Order of two Bloch levels at Γ in a tetragonal lattice with space group P4/mmm

A particle in the infinite continuum has H = −∇² + V, with

V = 0.6 C₁ + C₂
C₁ = cos x + cos y
C₂ = cos x cos z + cos y cos z

The coordinates are the phases bᵢ·r of the cell's reciprocal basis, so ∇² = ∂x² + ∂y² + 1.5∂z², with energies in units of ħ²b₁²/2m. Reciprocal vectors G = (h, j, l) have integer entries, and |G|² = h² + j² + 1.5l².

At Bloch vector k = (0, 0, 0), sector A is even under (x, y, z) → (−x, y, z) and (x, y, −z), and odd under (−y, −x, z). Sector B is even under (−y, −x, z) and (x, y, −z), and odd under (y, x, z). Bound their lowest levels, E_A and E_B, and Δ = E_B − E_A.

Bounds are rounded outwards (lower ones down, upper ones up). Percentages and bounds on Δ come from the printed numbers.

Term by term, V ≥ v = −(0.6×2 + 1×2) = −3.2.

Sector A has symmetrized waves of kinetic energy 1, 2.5, 4, …, of which eight are needed.

function | kinetic energy t | mean square
f₁ = cos x − cos y | 1 | 1
f₂ = cos x cos z − cos y cos z | 2.5 | 1/2
f₃ = cos 2x − cos 2y | 4 | 1
f₄ = cos 2x cos y − cos x cos 2y | 5 | 1/2
f₅ = cos 2x cos z − cos 2y cos z | 5.5 | 1/2
f₆ = cos 2x cos y cos z − cos x cos 2y cos z | 6.5 | 1/4
f₇ = cos 3x − cos 3y | 9 | 1
f₈ = cos 3x cos z − cos 3y cos z | 10.5 | 1/2

C₁f₁ = (1/2) f₃
C₂f₁ = (1/2) f₅
Vf₁ = 0.3 f₃ + 0.5 f₅
C₁f₃ = (1/2) f₁ + f₄ + (1/2) f₇
C₂f₃ = (1/2) f₂ + f₆ + (1/2) f₈
Vf₃ = 0.3 f₁ + 0.5 f₂ + 0.6 f₄ + f₆ + 0.3 f₇ + 0.5 f₈

So f₁ has energy θ = 1, and squared couplings (after normalization) w₃ = 0.3² = 0.09 and w₅ = 0.5²/2 = 0.125. Orthogonal to f₁ and f₃, H ≥ t + v ≥ 2.5 − 3.2 = −0.7. So E = −0.73 is a lower bound if the Schur complement of H − E on f₁ and f₃ is nonnegative. Each other function lowers that by at most the product of its couplings over t + v − E, which leaves [[a, b], [b, c]], with
a = 1.73 − 0.125/3.03 ≥ 1.688
c = 4.73 − 0.125/0.03 − 0.18/2.53 − 0.25/4.03 − 0.09/6.53 − 0.125/8.03 ≥ 0.4
b = 0.3
As a > 0 and ac ≥ b², E_A ≥ −0.73. From above, f₁ + u f₃ has energy (1 + 0.6 u + 4 u²)/(1 + u²), and u = −0.099 gives E_A ≤ 0.98.

Sector B starts at t = 1, 2, 2.5, …, of which eight are needed.

function | t | mean square
g₁ = sin x − sin y | 1 | 1
g₂ = sin(x − y) | 2 | 1/2
g₃ = sin x cos z − sin y cos z | 2.5 | 1/2
g₄ = sin(x − y) cos z | 3.5 | 1/4
g₅ = sin 2x − sin 2y | 4 | 1
g₆ = sin(2x − y) + sin(x − 2y) | 5 | 1
g₇ = sin 2x cos z − sin 2y cos z | 5.5 | 1/2
g₈ = sin(2x − y) cos z + sin(x − 2y) cos z | 6.5 | 1/2

C₁g₁ = g₂ + (1/2) g₅
C₂g₁ = g₄ + (1/2) g₇
Vg₁ = 0.6 g₂ + g₄ + 0.3 g₅ + 0.5 g₇
C₁g₂ = (1/2) g₁ + (1/2) g₆
C₂g₂ = (1/2) g₃ + (1/2) g₈
Vg₂ = 0.3 g₁ + 0.5 g₃ + 0.3 g₆ + 0.5 g₈

Here θ = 1, and w₂ = 0.6²/2 = 0.18, w₄ = 1²/4 = 0.25, w₅ = 0.3² = 0.09 and w₇ = 0.5²/2 = 0.125. Keeping g₁ and g₂, with E = −0.8 below 2.5 − 3.2:
a = 1.8 − 0.25/1.1 − 0.09/1.6 − 0.125/3.1 ≥ 1.476
c = 1.4 − 0.125/0.1 − 0.09/2.6 − 0.125/4.1 ≥ 0.084
b = 0.3
As a > 0 and ac ≥ b², E_B ≥ −0.8. From above, g₁ + u g₂ has energy (1 + 0.6 u + u²)/(1 + 0.5 u²), and u = −0.52 gives E_B ≤ 0.85.

So far −1.78 ≤ Δ ≤ 1.58, which leaves the order open. Now let P project on a sector's n functions of least kinetic energy, listed above or not. Ritz's upper bound ignores the rest. Schur's lower bound keeps the couplings to them, but lowers V to −3.2 among them. Aronszajn's lowers W = V + 3.2 ≥ 0 to WP(PWP)⁻¹PW, and also bounds the second level, which Temple's inequality needs.

sector | n | Ritz (upper) | Schur | Aronszajn | Temple | (upper − best lower)/splitting | time
A | 1 | 1.00 | −0.71 | −0.71 | no bound | 542% | 4 ms
A | 3 | 0.970 | 0.871 | 0.876 | 0.801 | 30% | 4 ms
A | 7 | 0.9378 | 0.9360 | 0.9360 | 0.9309 | 0.57% | 4 ms
A | 16 | 0.936615 | 0.936557 | 0.936558 | 0.936177 | 0.018% | 4 ms
A | 36 | 0.93656892 | 0.93656890 | 0.93656890 | 0.93656867 | 6.3×10⁻⁶% | 6 ms
B | 1 | 1.00 | −1.29 | −1.23 | no bound | 706% | 4 ms
B | 3 | 0.83 | −0.13 | 0.00 | no bound | 263% | 4 ms
B | 7 | 0.68 | 0.54 | 0.56 | 0.41 | 38% | 4 ms
B | 18 | 0.6230 | 0.6200 | 0.6202 | 0.6050 | 0.89% | 5 ms
B | 43 | 0.6208703 | 0.6208658 | 0.6208659 | 0.6208038 | 0.0014% | 7 ms

Hence −0.31570302 ≤ Δ ≤ −0.31569860, and B is lower. Among all the levels at this k (uncertified), E_A is band 5 and E_B is shared by bands 3 and 4.

First-order perturbation theory gives Δ = 0, missing the splitting. Second order gives 1 − 0.09/3 − 0.125/4.5 ≈ 0.9422 for A, which is provably too high, by about 1.8% of |Δ|. For B it gives 1 − 0.18/1 − 0.25/2.5 − 0.09/3 − 0.125/4.5 ≈ 0.6622, which is provably too high, by about 13% of |Δ|.

Against E_B ≈ 0.6209, at n = 7 the Ritz value, 0.6788, is 0.0579 too high and the Schur bound, 0.5468, is 0.0741 too low. The omitted part of the state has mean kinetic energy 6.1 and mean potential −0.7 (uncertified), where the bound assumes −3.2. Giving every omitted function the least of their kinetic energies, 5.5, makes the Schur bound 0.5150, which multiplies its error by 1.4.